Inner projections for two particles in a three-dimensional trap, with softened dipolar repulsion

Two particles in ℝ³ have H = ½(p₁² + p₂² + r₁² + r₂²) + V in oscillator units, with V = 50/(8 + r³) at distance r. E is the second level with relative angular momentum 2 (as for bosons) and an unexcited centre of mass.

Bounds are rounded outwards (lower ones down, upper ones up). Gaps come from the printed numbers.

Write the state as f(r) times the free r² exp(−r²/4). On f, H = 5 + K + V, and means ⟨…⟩ have the weight r⁶ exp(−r²/2). Here Krᵏ = k rᵏ − k(k + 5) rᵏ⁻², so Kr² = −14 + 2r² and Kr³ = −24r + 3r³. Its levels are 0, 2, 4, 6, … ⟨Krᵏ⟩ = 0 and ⟨r⟩ = μ = (16/5)√(2/π) ≈ 2.553231 give ⟨r²⟩ = 7, ⟨r³⟩ = 8μ, ⟨r⁴⟩ = 63, ⟨r⁵⟩ = 80μ, ⟨r⁶⟩ = 693, ⟨r⁷⟩ = 960μ, ⟨r⁸⟩ = 9009 and ⟨r⁹⟩ = 13440μ.

Schwarz's inequality gives V ≥ |g⟩⟨g|/⟨g²/V⟩ for any g. Choosing g = (K − ε)f makes this weaker repulsion solvable: it lifts as many of K's levels above ε as the quadratic form G = ⟨fg⟩ + ⟨g²/V⟩ has negative directions. Try f = 1 − (1/7)r², with Kf = 2 − (2/7)r² and 1/V = (8 + r³)/50:
⟨f²⟩ = ⟨1 − (2/7)r² + (1/49)r⁴⟩ = 1 − 2 + 9/7 = 2/7
⟨(8 + r³)f²⟩ = ⟨8 − (16/7)r² + r³ + (8/49)r⁴ − (2/7)r⁵ + (1/49)r⁷⟩ = 16/7 + (232/49)μ.
So G ≈ 0.28749(ε − 2)² − 0.28571(ε − 2), negative from 2.000 to 2.994. Hence E − 5 ≥ 2.993.

At ε = 3.675, one of two levels must be lifted:
f = 1 + 1.6r² − 0.53r³
g = −26.075 + 12.72r − 2.68r² + 0.35775r³
⟨fg⟩ ≈ ⟨−26.075 + 12.72r − 44.4r² + 34.5295r³ − 11.0296r⁴ + 1.9928r⁵ − 0.1896075r⁶⟩ ≈ −18.3203
⟨g²/V⟩ ≈ ⟨108.7849 − 106.13568r + 48.249664r² − 0.2956255r³ − 10.66159r⁴ + 5.7244016r⁵ − 1.7162396r⁶ + 0.3256712r⁷ − 0.0383508r⁸ + 0.0025597013r⁹⟩ ≈ 18.3164.
G ≈ −0.0039 < 0, so E − 5 ≥ 3.675. Bazley's projection on 2, 3, 4, 8 and 16 of K's eigenfunctions gives 3.575, 3.7139, 3.7139, 3.71581 and 3.715925122.

Building f from the first n of 1, r², r³, …, with Rayleigh–Ritz in the same, encloses E − 5. Gaps are relative to V's shift of this level, about 1.72.
n | lower | upper | gap | time
3 | 3.675 | 3.741 | 3.8% | 10 ms
4 | 3.7143 | 3.7164 | 0.12% | 10 ms
6 | 3.715899 | 3.715931 | 0.0019% | 20 ms
8 | 3.7159212 | 3.7159255 | 0.00025% | 40 ms
12 | 3.715925121 | 3.715925153 | 1.9×10⁻⁶% | 70 ms
So, with Bazley's lower bound, 8.715925122 ≤ E ≤ 8.715925153.